Certified correlations of the spin-(5/2, ½, ½) Heisenberg distorted diamond chain

Each cell n ∈ ℤ has spins aₙ, bₙ and cₙ of lengths 5/2, ½ and ½ (ħ = 1), and

H = Σₙ [aₙ·bₙ + cₙ·aₙ₊₁ + 0.5 bₙ·cₙ + 1.5 (aₙ·cₙ + bₙ·aₙ₊₁)].

Bound the mean of O = aₙ·aₙ₊₁, averaged over n, in every ground state, and then other correlations.

Bounds, including those on probabilities, are rounded outwards (lower ones down, upper ones up). Widths and probabilities come from the printed bounds.

The spectrum of O runs from −8.75 to 6.25. A matrix-product state of bond dimension χ = 48 has energy at most U = −7.322 per cell. A ground state of H is a trial state for H + tΣₙO, so if that operator's energy is at least L(t), then t⟨O⟩ ≥ L(t) − U.

For t = 0.25, that operator is the sum of the translates of

K = a₁·b₁ + c₁·a₂ + 0.5 b₁·c₁ + 1.5 a₁·c₁ + 1.5 b₁·a₂ + 0.25 a₁·a₂.

The lowest sectors of K begin at −5.825 for total spin 2, −5.9614 for 3 and −5.879 for 4. So ⟨O⟩ ≥ (−5.962 + 7.322)/0.25 ≥ 5.440.

Averaged over translations, any state's density matrix on the consecutive sites a₁, b₁, c₁, a₂, b₂, c₂, a₃, b₃ (written a₁…b₃) has equal marginals on its first and last five spins. Minimizing the energy over all such matrices, at round values of t picked with hindsight from the optimization below, gives:

t | L(t) | ⟨O⟩
−2 | −19.632 | ≤ 6.155
−1 | −13.452 | ≤ 6.130
−0.5 | −10.389 | ≤ 6.134
0.1 | −6.7685 | ≥ 5.535
0.2 | −6.1764 | ≥ 5.728
0.5 | −6.762 | ≥ 1.120

With t optimized for each side, and shown rounded, the interval closes as follows. Each row rests on separate certificates, which are not printed. At infinite t, H drops out, which leaves a bound on O alone, such as an end of its spectrum. Widths are fractions of the operator's spectral range.

best cluster tried of each length, by L(0) | L(0) | best t (lower, upper) | ⟨O⟩ | width | time
a₁…a₂ | −7.430 | 0.2337, −∞ | 5.743 to 6.25 | 3.4% | 0.1 s
a₁…b₂ | −7.430 | 0.2337, −∞ | 5.743 to 6.25 | 3.4% | 0.1 s
a₁…c₂ | −7.422 | 0.2337, −∞ | 5.743 to 6.25 | 3.4% | 0.2 s
a₁…a₃ | −7.374 | 0.2368, −0.935 | 5.750 to 6.150 | 2.7% | 0.7 s
a₁…b₃ | −7.365 | 0.237, −0.73 | 5.751 to 6.127 | 2.5% | 5 s

Without any U, a₁…b₃ allows −7.501 to 6.25; with U = −6.12499 (χ = 1), 0.877 to 6.25; with U = −6.839 (χ = 2), 3.731 to 6.25; with U = −7.3174 (χ = 4), 5.732 to 6.133.

The same method bounds other means. The last two columns, from the density matrix that gives L(0) and from the trial state, are uncertified.

operator | spectral range | proved on a₁…b₃ | width | at L(0) | trial state
aₙ·bₙ | 3 | −1.505 to −1.193 | 10% | −1.363 | −1.355
bₙ·cₙ | 1 | 0.222 to 0.25 | 2.8% | 0.242 | 0.242
aₙ·cₙ | 3 | −1.676 to −1.475 | 6.7% | −1.594 | −1.578
cₙ·bₙ₊₁ | 1 | 0.155 to 0.228 | 7.3% | 0.199 | 0.195
aₙ·aₙ₊₁ | 15 | 5.751 to 6.127 | 2.5% | 5.983 | 5.834
bₙ·bₙ₊₁ | 1 | 0.180 to 0.237 | 5.7% | 0.214 | 0.210
aₙ·bₙ₊₁ | 3 | −1.234 to −0.803 | 14% | −1.055 | −0.990
bₙ·cₙ₊₁ | 1 | 0.202 to 0.247 | 4.5% | 0.231 | 0.230
aₙ·cₙ₊₁ | 3 | −1.218 to −0.838 | 13% | −1.030 | −1.019

These averages over n have consequences. The spins aₙ and bₙ add up to 2 with mean probability 81.4 to 91.9%. The term 0.5 bₙ·cₙ has a positive mean energy, at least 0.111. The spins aₙ and cₙ are entangled for at least some n, as −1.475 < −1.25, the limit for separable states.